Six quantum particles joined as a network of 8 bonds: bounds from springs

Six distinguishable particles of mass 1, except that numbers 1 and 5 have mass 10, move in the one-dimensional continuum at zero total momentum. They are bonded along 12, 13, 16, 23, 24, 25, 45, 56, and H = Σpᵢ²/2mᵢ + Σ_bonds v(r), with ħ = 1. Bound the ground-state energy E for v = ln r and v = r⁴.

Bounds are rounded outwards (lower ones down, upper ones up), and the constants in their formulas in the safe direction; error margins can move even an exact value by one in its last digit. Percentages come from the printed numbers.

If the kinetic energy is at least Σap², with each p conjugate to its bond, then E is at least the sum of the lowest levels e(a) of ap² + v. The naive split divides each particle's 1/2m equally among its bonds. Any springs kr²/2 on the bonds give a split that wastes nothing: if their ground state has ⟨r²⟩ = (1/2)D on a bond, then a = kD²/2 and p = Σₗ⟨rₗ·r⟩pₗ/⟨r²⟩ (optimized Hall–Post). In the tables D, a and e are rounded down in turn, and sums count each bond of a row. For k = 1 the normal modes' z = ω² solve (10z² − 23z + 5)(10z³ − 83z² + 199z − 144) = 0, and are 0.243, 1.43, 2.06, 2.13, 4.75, so Σω = ΣD ≈ 6.76.
bonds | naive a | D | a
12, 25 | 1/60 + 1/8 = 17/120 | 0.66806 | 0.22315
13, 45 | 1/60 + 1/4 = 4/15 | 0.81637 | 0.33322
16, 56 | 1/60 + 1/4 = 4/15 | 0.82342 | 0.33901
23, 24 | 1/8 + 1/4 = 3/8 | 1.07144 | 0.57399

For v = ln r, scaling gives e(a) ≥ −0.529838 + (ln a)/2. The best springs obey k ∝ 1/D, solved by iteration (0.05 s) and rounded.
bond | naive e | e at k = 1 | tuned k | D | a | e
12 (×2) | −1.5070 | −1.2798 | 1 | 0.7252 | 0.2629 | −1.1979
13 (×2) | −1.1908 | −1.0794 | 0.74 | 0.9790 | 0.3546 | −1.0483
16 (×2) | −1.1908 | −1.0708 | 0.78 | 0.9281 | 0.3359 | −1.0754
23 (×2) | −1.0203 | −0.8075 | 0.55 | 1.3231 | 0.4814 | −0.8954
Summing over bonds gives E ≥ −9.8178 (naive), −8.4750 (k = 1) and −8.4340 (tuned k). Parabolas α + 7.6 kr²/2 that touch v lie above it, so envelope theory gives Σα + (1/2)Σω ≤ −10.9651 + 2.9015 × √7.6, and E ≤ −2.9662. A Gaussian with variances sD has ⟨H⟩ ≤ 0.72537/s + 4 ln s − 5.2183, so E ≤ −8.0477 at s = 0.181. Write it as exp(−ρ²/4s). Any function of this hyperradius ρ sees at most −0.58030∇² + 8 ln ρ − 10.803 in 5 dimensions, the operator that reproduces those terms, so E ≤ −8.1684. A sum of 50 Gaussians reaches −8.3029 (13 s).
Thus −8.4340 ≤ E ≤ −8.3029. Relative to ⟨T⟩ = 4, the three splits fall short by 38%, 4.3% and 3.3%, and the envelope misses by 133%. Tuning the springs closes 24% of the gap left at k = 1.

For v = r⁴, scaling gives e(a) ≥ 1.06036 a^(2/3). The best springs obey k ∝ D, solved by iteration (0.04 s) and rounded.
bond | naive e | e at k = 1 | tuned k | D | a | e
12 (×2) | 0.2881 | 0.39010 | 0.68 | 0.76114 | 0.19697 | 0.35896
13 (×2) | 0.4393 | 0.50965 | 0.79 | 0.89372 | 0.31550 | 0.49142
16 (×2) | 0.4393 | 0.51553 | 0.81 | 0.91772 | 0.34109 | 0.51764
23 (×2) | 0.5514 | 0.73235 | 1 | 1.12653 | 0.63453 | 0.78298
Summing over bonds gives E ≥ 3.4362 (naive), 4.29526 (k = 1) and 4.30200 (tuned k). Parabolas α + 1.72 kr²/2 that touch v lie below it, so envelope theory gives Σα + (1/2)Σω ≥ −1.0143 + 3.0935 × √1.72, and E ≥ 3.0427. A Gaussian with variances sD has ⟨H⟩ ≤ 0.77338/s + 20.937 s², so E ≤ 4.3887 at s = 0.264. Functions of its hyperradius see at most −0.61871∇² + 0.59821 ρ⁴ in 5 dimensions, so E ≤ 4.3490. A sum of 50 Gaussians reaches 4.3247 (2.0 s).
Thus 4.30200 ≤ E ≤ 4.3247. Relative to the best upper bound, the three splits fall short by 21%, 0.68% and 0.52%, and the envelope misses by 30%. Tuning the springs closes 23% of the gap left at k = 1.